Bounding an observable with 2-RDM conditions: one C≡O bond of Cu(CO)₆⁺

Cu(CO)₆⁺, octahedral at the metal. Bond lengths in Å: C4–O5 1.15. We keep 6 electrons in 6 atom-centred combinations of RHF/6-31G orbitals, and freeze the other 106. They are 1 = sp(C4→O5), 2 = sp(O5→C4), 3 = px(C4), 4 = px(O5), 5 = py(C4), 6 = py(O5).

H = Σ h_pq E_pq + ½ Σ (pq|rs)(E_pq E_rs − δ_qr E_ps), where E_pq = a_p†a_q + b_p†b_q, and a and b annihilate up and down electrons. Our bounds are for this finite model, defined by these rounded integrals, with h_pq = h_qp, (pq|rs) = (qp|rs) = (rs|pq) and all others zero. All energies are in millihartree.
h11 = −3335, h22 = −4756, h33 = −2864, h44 = −4004, h55 = −2864, h66 = −4004, h12 = −908, h34 = −167, h56 = −167
(11|11) = 780, (11|22) = 622, (11|33) = 628, (11|44) = 478, (11|55) = 628, (11|66) = 478, (22|22) = 1148, (22|33) = 457, (22|44) = 842, (22|55) = 457, (22|66) = 842, (33|33) = 646, (33|44) = 379, (33|55) = 579, (33|66) = 371, (44|44) = 840, (44|55) = 371, (44|66) = 754, (55|55) = 646, (55|66) = 379, (66|66) = 840
(12|12) = 20, (13|13) = 71, (14|14) = 7, (15|15) = 71, (16|16) = 7, (23|23) = 2, (24|24) = 103, (25|25) = 2, (26|26) = 103, (34|34) = 5, (35|35) = 34, (36|36) = 1, (45|45) = 1, (46|46) = 43, (56|56) = 5
(11|12) = 50, (11|34) = 5, (11|56) = 5, (22|12) = 31, (22|34) = −4, (22|56) = −4, (33|12) = 19, (33|34) = −3, (33|56) = −3, (44|12) = 7, (44|34) = −12, (44|56) = −10, (55|12) = 19, (55|34) = −3, (55|56) = −3, (66|12) = 7, (66|34) = −10, (66|56) = −12
(12|34) = 6, (12|56) = 6, (13|14) = 13, (13|23) = 5, (13|24) = 25, (14|23) = 3, (14|24) = 10, (15|16) = 13, (15|25) = 5, (15|26) = 25, (16|25) = 3, (16|26) = 10, (23|24) = 4, (25|26) = 4, (34|56) = 3, (35|46) = 4, (36|45) = 1, (36|46) = −1, (45|46) = −1

We want two-sided bounds on A = E43, the bond order between px(C4) and px(O5), in the lowest singlet. Which conditions matter for it? The variational 2-RDM (two-electron reduced density matrix) lower bound, or bootstrap, is a semidefinite program. Its unknowns are the one- and two-body moments (expectation values), and it minimizes ⟨H⟩ under conditions that the true state meets. The moments that it finds, the minimizer, need not be those of any state. They can be taken real, and averaged over spin rotations and the changes of orbitals' signs that leave H unchanged. We start with the sum rules ⟨N⟩ = 6, ⟨E_pq N⟩ = 6⟨E_pq⟩ and ⟨S²⟩ = 0, and with ⟨O†O⟩ ≥ 0 for every O that removes two electrons (the P condition), adds two (Q) or moves one (G). To bound A, we minimize ⟨A⟩ or ⟨−A⟩ instead, with the ceiling ⟨H⟩ ≤ −16198.66, which is just above the energy of the trial state. At each step we try further conditions, going on to larger ones, up to a limit, if none gains much. We shortlist them by their results, and from that list keep the cheapest that narrows the range at least two thirds as much as the best. Tables also give the gain in the energy bound.

For orbital 1, say, α1 = a1†a1, β1 = b1†b1, α1′ = 1 − α1, n1 = E11, m1 = 2 − n1, q1 = n1 − 1, S1 is its spin, and s1 projects on single occupation. A configuration lists the number of electrons in each orbital. We compare with a trial state, here the lowest singlet eigenvector, at −16198.672. Its main configurations, with their weights rounded down, are 110211 13.9%, 111102 13.9%, 021111 10.9%, 111111 10.8%, 020211 9.4%, 021102 9.4%. Numbers are computed in floating point unless they are called proved. Proved bounds are rounded outwards. Unproved energies and gains can be off by 1 in their last digit, as we round them so that they add up. Working uses the printed numbers, an expectation value given without working uses the unrounded moments, and a 0 may be a small number rounded.

The trial state has ⟨A⟩ = 0.8631. Adding λA to H, made Hermitian, would change its energy by λ⟨A⟩ − ½χλ² to second order, with χ = 0.316 per hartree. So actual states with a small extra energy g can shift ⟨A⟩ by about √(2χg). P, Q and G bound the energy by −16202.831, which is g = 4.171 below the ceiling, and that suggests a range of ±0.0513. Diagonalizing H + λA for all λ shows that actual singlet states within that g shift it by −0.0560 and +0.0466 at most.

Step 1. The range is 0.7999 to 0.9049, a width of 0.1050. We always look at the end that is further from the trial state's value. Here that is the lower end, the minimizer of ⟨A⟩. We show a few of the moments, rounded, in units of 10⁻⁵. We mostly pick ones that differ a lot from the trial state's, or that A or a test below depends on.
moment | meaning | trial state | minimizer
q3 | excess electrons in px(C4) | −37867 | −44401
q4 | excess electrons in px(O5) | 37844 | 44411
s1 | sp(C4→O5) singly occupied | 50051 | 50934
s2 | sp(O5→C4) singly occupied | 50051 | 50936
S5·S6 | spin correlation of py(C4) and py(O5) | −38573 | −40458
E21 | an electron from sp(C4→O5) to sp(O5→C4) | 95042 | 95107
E43 | an electron from px(C4) to px(O5) | 86307 | 79994
Against the trial state, the minimizer changes the terms of H that move no electrons by −22.57. Among the others, it saves most on moving an electron from sp(C4→O5) to sp(O5→C4) (−1.63), then two electrons from sp(C4→O5) and px(C4) to sp(O5→C4) and px(O5) (−0.57).

In the first two steps we search separately for broken equations ⟨[H, E_pq]⟩ = 0, and may reserve a numbered test for one of them, even if other kinds of test promise more. To find the other numbered tests, we scan thousands of simple inequalities at the minimizer, and pick a few that it breaks, favouring short ones with a large estimated gain.

(1) An eigenstate's energy doesn't change to first order when px(O5) is rotated into px(C4), so ⟨[H, E34]⟩ = 0. We write out the commutator's largest terms, with the moments as plain numbers, and add the others last.
⟨[H, E34]⟩ = ⟨987 E43 − 451 E43n4 − 257 E43m3 − 383 E43q6 − 194.5 q4 + 194.5 q3 − 385 E43q2 + …⟩ = 987(0.79994) − 451(0.64469) − 257(0.64479) − 383(0.30963) − 194.5(0.44411) + 194.5(−0.44401) − 385(0.22233) + (−16.576) ≈ −60.426, which is impossible.

(2) X = q1 + q2, the electrons in sp(C4→O5) and sp(O5→C4) less 2, takes integer values, so X² ≥ X.
⟨X⟩ = ⟨q1 + q2⟩ = −25869 + 25902 = 33
⟨X²⟩ = ⟨2 − s1 − s2 + 2 q1q2⟩ = 200000 − 50934 − 50936 + 2(−49064) = 2
⟨½X(X − 1)⟩ = ½(2) − ½(33) = −15.5, which is impossible. The trial state gives 68.

Erdahl's T1 condition is ⟨O†O + OO†⟩ ≥ 0 for any sum O of products of three annihilators. The three-body terms cancel.
(3) This tests the amplitude for moving two electrons from sp(C4→O5) and sp(O5→C4) to py(C4) and py(O5) with the T1 operators u = a1b1a2, v = b1a3a4 and w = b1a5a6, writing (u,v) for ⟨u†v + vu†⟩.
(u,u) = ⟨α1β1α2 + α1′β1′α2′⟩ = ⟨1 − α1 − β1 − α2 + α1β1 + α1α2 + β1α2⟩ = 1
(v,v) = ⟨β1α3α4 + β1′α3′α4′⟩ = ⟨1 − β1 − α3 − α4 + β1α3 + β1α4 + α3α4⟩ = 187
(w,w) = ⟨β1α5α6 + β1′α5′α6′⟩ = ⟨1 − β1 − α5 − α6 + β1α5 + β1α6 + α5α6⟩ = 195
(u,v) = ⟨−a3†a4†a2a1⟩ = 48
(u,w) = ⟨−a5†a6†a2a1⟩ = 63
(v,w) = ⟨a5†a6†a4a3⟩ = −39
For O = 3u − v − w, (O,O) = 9(1) + 187 + 195 − 6(48) − 6(63) + 2(−39) = −353, which is impossible. The trial state gives 129.

Braces limit O to some orbitals. Three sets in braces give the orbitals for each of O's three factors. Doublet or quartet limits O to that spin. We can ask that a few orbitals have a positive reduced density matrix, with only the electron numbers and spins that the other orbitals can complete. Its higher moments are new unknowns, shared with any other condition on those orbitals. The Brillouin conditions are ⟨[H, E_pq]⟩ = 0, which holds in any eigenstate.
A condition's cost is its number of Lagrange multipliers: one for an equation or inequality, and r(r + 1)/2 for each spin block with r rows, which makes 2034 for P, Q and G.
To search for good orbitals for a type of condition, we estimate the gains of many choices for the end that we look at, solve with up to three of the most promising, and list the best for that end. Other candidates may just take the orbitals of a numbered test. In all we solve with 14 conditions, and list 8.
condition | cost | energy gain | least ⟨A⟩ | greatest ⟨A⟩ | width
(1) alone | 1 | 0.000 | 0.8156 | 0.8914 | 0.0758
Brillouin conditions | 15 | 0.000 | 0.8202 | 0.8814 | 0.0612
(2) for every choice of orbitals | 15 | 0.014 | 0.8001 | 0.9049 | 0.1048
density matrix of {1,2} | 15 | 0.014 | 0.8001 | 0.9048 | 0.1047
quartet T1 on {1,2,4,5,6} | 55 | 0.046 | 0.8006 | 0.9048 | 0.1042
density matrix of {1,2,4} | 105 | 0.150 | 0.8016 | 0.9043 | 0.1027
T1 on {1}{1,3,5}{2,4,6} | 141 | 0.224 | 0.8015 | 0.9039 | 0.1024
T1 on {1}{2,4,6}{1,2,4,5,6} | 192 | 0.152 | 0.8017 | 0.9044 | 0.1027
The Brillouin conditions close 0% of the energy gap, but 42% of the range. We keep (1) alone.

Step 2. We look at the lower end, the minimizer of ⟨A⟩. The unit is now 10⁻⁴.
moment | meaning | trial state | minimizer
q6 | excess electrons in py(O5) | 3784 | 3375
q3q5 | excess electrons in px(C4) times excess electrons in py(C4) | 505 | 149
E43 | an electron from px(C4) to px(O5) | 8631 | 8156
E65n6 | an electron from py(C4) to py(O5), times electrons in py(O5) | 6393 | 6172
E21E43 | electrons from sp(C4→O5) to sp(O5→C4) and from px(C4) to px(O5) | 7421 | 7003

(4) An eigenstate's energy doesn't change to first order when py(C4) is rotated into py(O5), so ⟨[H, E65]⟩ = 0.
⟨[H, E65]⟩ = ⟨−987 E65 + 451 E65n6 + 257 E65m5 + 383 E65q4 + 385 E65q2 − 208 E65q3 − 194.5 q5 + …⟩ = −987(0.858) + 451(0.6172) + 257(0.6173) + 383(0.3524) + 385(0.2374) − 208(−0.3518) − 194.5(−0.3381) + 11.7 ≈ −32.84, which is impossible.

(5) This tests the amplitude for moving two electrons from sp(C4→O5) and sp(O5→C4) to py(C4) and py(O5) with the T1 operators u = a1a2a3 and v = a3a5a6.
(u,u) = ⟨α1α2α3 + α1′α2′α3′⟩ = ⟨1 − α1 − α2 − α3 + α1α2 + α1α3 + α2α3⟩ = 10000 − 3705 − 6297 − 3117 + 7 + 1137 + 1978 = 3
(v,v) = ⟨α3α5α6 + α3′α5′α6′⟩ = ⟨1 − α3 − α5 − α6 + α3α5 + α3α6 + α5α6⟩ = 10000 − 3117 − 3309 − 6688 + 836 + 2266 + 16 = 4
(u,v) = ⟨a5†a6†a2a1⟩ = −7
For O = u + v, (O,O) = 3 + 4 + 2(−7) = −7, which is impossible. The trial state gives 1.

T2 is like T1, but for products of a creator followed by two annihilators. T2′ extends T2 by letting each of its two squares add its own single annihilators, on any of the same orbitals, to O.
We solve with 34 conditions, and list 10. From a long list like this one we also drop some at random, but never the best of all for that end.
condition | cost | energy gain | least ⟨A⟩ | greatest ⟨A⟩ | width
(4) alone | 1 | 0.000 | 0.8198 | 0.8829 | 0.0631
(5) with any coefficients | 3 | 0.046 | 0.8162 | 0.8914 | 0.0752
Brillouin conditions | 15 | 0.000 | 0.8202 | 0.8814 | 0.0612
T2 on {3,4}†{1,2}{1,2} | 39 | 0.084 | 0.8168 | 0.8913 | 0.0745
T1 on {3}{1,5}{2,6} | 46 | 0.046 | 0.8162 | 0.8914 | 0.0752
T2′ on {3,4}†{1,2}{1,2} | 139 | 0.084 | 0.8168 | 0.8913 | 0.0745
T2′ on {1,2,3,4}†{1,2}{1,4} | 744 | 0.138 | 0.8176 | 0.8910 | 0.0734
quartet T2 on {2,3,4,5}†{1,3,4,5,6}{2,3,4,5,6} | 1830 | 0.594 | 0.8215 | 0.8899 | 0.0684
all of T1 | 2695 | 1.123 | 0.8261 | 0.8879 | 0.0618
T2′ on {1,2,4,5} | 2928 | 0.586 | 0.8207 | 0.8899 | 0.0692
We keep (4) alone.

Step 3. We look at the lower end, the minimizer of ⟨A⟩.
moment | meaning | trial state | minimizer
s1 | sp(C4→O5) singly occupied | 5005 | 5101
q4q5 | excess electrons in px(O5) times excess electrons in py(C4) | −511 | −235
S3·S4 | spin correlation of px(C4) and px(O5) | −3857 | −4264
E43 | an electron from px(C4) to px(O5) | 8631 | 8198
E43E65 | electrons from px(C4) to px(O5) and from py(C4) to py(O5) | 5870 | 5030

(6) This tests the amplitude for moving two electrons from sp(C4→O5) and sp(O5→C4) to py(C4) and py(O5) with the T2 operators u = b4†a1a2, v = b4†a5a6 and w = b4†a3a4.
(u,u) = ⟨α1α2β4′ + α1′α2′β4⟩ = ⟨β4 + α1α2 − α1β4 − α2β4⟩ = 6768 + 7 − 2650 − 4122 = 3
(v,v) = ⟨β4′α5α6 + β4α5′α6′⟩ = ⟨β4 − β4α5 − β4α6 + α5α6⟩ = 6768 − 2470 − 4310 + 15 = 3
(w,w) = ⟨α3α4β4′ + α3′α4′β4⟩ = ⟨β4 + α3α4 − α3β4 − α4β4⟩ = 6768 + 17 − 2860 − 3892 = 33
(u,v) = ⟨a5†a6†a2a1⟩ = −7
(u,w) = ⟨a3†a4†a2a1⟩ = −4
(v,w) = ⟨a5†a6†a4a3⟩ = −4
For O = 8u + 7v + 2w, (O,O) = 64(3) + 49(3) + 4(33) + 112(−7) + 32(−4) + 28(−4) = −553, which is impossible. The trial state gives 156.

(7) This tests the amplitude for moving two electrons from sp(C4→O5) and sp(O5→C4) to px(O5) with the T1 operators u = a1b1a2, v = b1a5a6 and w = a1a4b4.
(u,u) = ⟨α1β1α2 + α1′β1′α2′⟩ = ⟨1 − α1 − β1 − α2 + α1β1 + α1α2 + β1α2⟩ = 0
(v,v) = ⟨β1α5α6 + β1′α5′α6′⟩ = ⟨1 − β1 − α5 − α6 + β1α5 + β1α6 + α5α6⟩ = 20
(w,w) = ⟨α1α4β4 + α1′α4′β4′⟩ = ⟨1 − α1 − α4 − β4 + α1α4 + α1β4 + α4β4⟩ = 1822
(u,v) = ⟨−a5†a6†a2a1⟩ = 7
(u,w) = ⟨−a4†b4†b1a2⟩ = −63
(v,w) = 0
For O = 20u − 6v + w, (O,O) = 400(0) + 36(20) + 1822 − 240(7) + 40(−63) − 12(0) = −1658, which is impossible. The trial state gives 2156.

We solve with 26 conditions, and list 10.
condition | cost | energy gain | least ⟨A⟩ | greatest ⟨A⟩ | width
(6) alone | 1 | 0.032 | 0.8201 | 0.8829 | 0.0628
(7) alone | 1 | 0.008 | 0.8202 | 0.8829 | 0.0627
(6) with any coefficients | 6 | 0.049 | 0.8202 | 0.8829 | 0.0627
Brillouin conditions | 15 | 0.000 | 0.8202 | 0.8814 | 0.0612
T2′ on {1,2} | 81 | 0.000 | 0.8198 | 0.8829 | 0.0631
T1 on {1}{1,4,5}{2,4,6} | 120 | 0.080 | 0.8207 | 0.8828 | 0.0621
T2 on {3,4,5,6}†{1,2}{1,2} | 146 | 0.175 | 0.8218 | 0.8827 | 0.0609
T2′ on {1,2,3,4}†{1,2}{1,4} | 744 | 0.138 | 0.8218 | 0.8826 | 0.0608
density matrix of {1,2,4,6} | 860 | 1.366 | 0.8297 | 0.8807 | 0.0510
T1 on {1,2,4,5,6} | 875 | 0.378 | 0.8236 | 0.8823 | 0.0587
The Brillouin conditions close 0% of the energy gap, and 3% of the range. We keep the density matrix of {1,2,4,6}.

Step 4. We look at the lower end, the minimizer of ⟨A⟩.
moment | meaning | trial state | minimizer
s3 | px(C4) singly occupied | 5177 | 5640
s6 | py(O5) singly occupied | 5177 | 5282
S3·S4 | spin correlation of px(C4) and px(O5) | −3857 | −4191
E43 | an electron from px(C4) to px(O5) | 8631 | 8297
E43E65 | electrons from px(C4) to px(O5) and from py(C4) to py(O5) | 5870 | 5193

(8) This tests the amplitude for moving two electrons from px(C4) and px(O5) to py(C4) and py(O5) with the T1 operators u = a5a6b6, v = a1a2b6 and w = a3a4b6.
(u,u) = ⟨α5α6β6 + α5′α6′β6′⟩ = ⟨1 − α5 − α6 − β6 + α5α6 + α5β6 + α6β6⟩ = 1
(v,v) = ⟨α1α2β6 + α1′α2′β6′⟩ = ⟨1 − α1 − α2 − β6 + α1α2 + α1β6 + α2β6⟩ = 12
(w,w) = ⟨α3α4β6 + α3′α4′β6′⟩ = ⟨1 − α3 − α4 − β6 + α3α4 + α3β6 + α4β6⟩ = 23
(u,v) = ⟨a5†a6†a2a1⟩ = −4
(u,w) = ⟨a5†a6†a4a3⟩ = −11
(v,w) = ⟨a3†a4†a2a1⟩ = −2
For O = 2u + v + w, (O,O) = 4(1) + 12 + 23 + 4(−4) + 4(−11) + 2(−2) = −25, which is impossible. The trial state gives 2.1.

Three-positivity is ⟨O†O⟩ ≥ 0 for every O with terms of degree one and three, with the three-body moments as new unknowns. The stability condition is ⟨[O†, [H, O]]⟩ ≥ 0 for every combination O of the E_pq, which keeps N and S and so can't lower the energy.
We solve with 25 conditions, and list 10.
condition | cost | energy gain | least ⟨A⟩ | greatest ⟨A⟩ | width
(8) alone | 1 | 0.037 | 0.8303 | 0.8807 | 0.0504
Brillouin conditions | 15 | 0.000 | 0.8302 | 0.8796 | 0.0494
density matrix of {4,5,6} | 105 | 0.042 | 0.8303 | 0.8807 | 0.0504
T1 on {6}{1,3,5}{2,4,6} | 141 | 0.096 | 0.8307 | 0.8805 | 0.0498
stability condition | 666 | 0.000 | 0.8298 | 0.8807 | 0.0509
density matrix of {2,4,5,6} | 860 | 1.093 | 0.8383 | 0.8774 | 0.0391
T2′ on {3,4,5,6}†{3,4,5}{3,4,6} | 2380 | 0.116 | 0.8317 | 0.8802 | 0.0485
all of T1 | 2695 | 0.346 | 0.8335 | 0.8795 | 0.0460
quartet T2 | 4095 | 0.296 | 0.8335 | 0.8796 | 0.0461
three-positivity on {2,4,5,6} | 5732 | 0.837 | 0.8365 | 0.8786 | 0.0421
We keep the density matrix of {2,4,5,6}.

Step 5. We look at the lower end, the minimizer of ⟨A⟩. The unit is now 10⁻⁵.
moment | meaning | trial state | minimizer
s4 | px(O5) singly occupied | 51770 | 55390
q4q6 | excess electrons in px(O5) times excess electrons in py(O5) | 5030 | 3948
S3·S4 | spin correlation of px(C4) and px(O5) | −38573 | −41204
E21 | an electron from sp(C4→O5) to sp(O5→C4) | 95042 | 95093
E43 | an electron from px(C4) to px(O5) | 86307 | 83834

(9) This tests the amplitude for moving two electrons from sp(C4→O5) and sp(O5→C4) to px(C4) and px(O5) with the T1 operators u = a1a2a6 and v = a3a4a6.
(u,u) = ⟨α1α2α6 + α1′α2′α6′⟩ = ⟨1 − α1 − α2 − α6 + α1α2 + α1α6 + α2α6⟩ = 48
(v,v) = ⟨α3α4α6 + α3′α4′α6′⟩ = ⟨1 − α3 − α4 − α6 + α3α4 + α3α6 + α4α6⟩ = 42
(u,v) = ⟨a3†a4†a2a1⟩ = −63
For O = u + v, (O,O) = 48 + 42 + 2(−63) = −36, which is impossible. The trial state gives 10.3.

We solve with 21 conditions, and list 10.
condition | cost | energy gain | least ⟨A⟩ | greatest ⟨A⟩ | width
(9) with any coefficients | 3 | 0.014 | 0.8384 | 0.8772 | 0.0388
Brillouin conditions | 15 | 0.001 | 0.8387 | 0.8766 | 0.0379
T1 on {6}{1,3}{2,4} | 46 | 0.014 | 0.8384 | 0.8772 | 0.0388
density matrix of {1,2,5} | 105 | 0.004 | 0.8384 | 0.8773 | 0.0389
T2′ on {1,2,3} | 606 | 0.000 | 0.8383 | 0.8774 | 0.0391
T2 on {3,4,5,6}†{3,4,5}{3,4,5} | 744 | 0.050 | 0.8393 | 0.8773 | 0.0380
density matrix of {2,3,4,5} | 860 | 1.302 | 0.8547 | 0.8722 | 0.0175
T1 on {1,3,4,5,6} | 875 | 0.082 | 0.8396 | 0.8772 | 0.0376
doublet T2 on {3,4,5,6}†{3,5}{3,4,6} | 990 | 0.067 | 0.8394 | 0.8773 | 0.0379
quartet T2 on {1,2,3,4,5}†{2,4,5,6}{1,3,4,5,6} | 2485 | 0.190 | 0.8407 | 0.8766 | 0.0359
We keep the density matrix of {2,3,4,5}.

For comparison, we add whole conditions to P, Q and G in place of ours.
condition | cost | energy gap | width | width with the Brillouin conditions too
all of T1 | 2695 | 3.036 | 0.0879 | 0.0485
all of T2′ | 30201 | 0.617 | 0.0395 | 0.0206

For the conditions that we kept, the Lagrange multipliers write A and −A as constants plus terms with nonnegative expectation values (sum-of-squares certificates, too long to print). Rounding them and the trial state, checking in exact arithmetic and rounding the result outwards proves 0.8546 ≤ ⟨A⟩ ≤ 0.8722.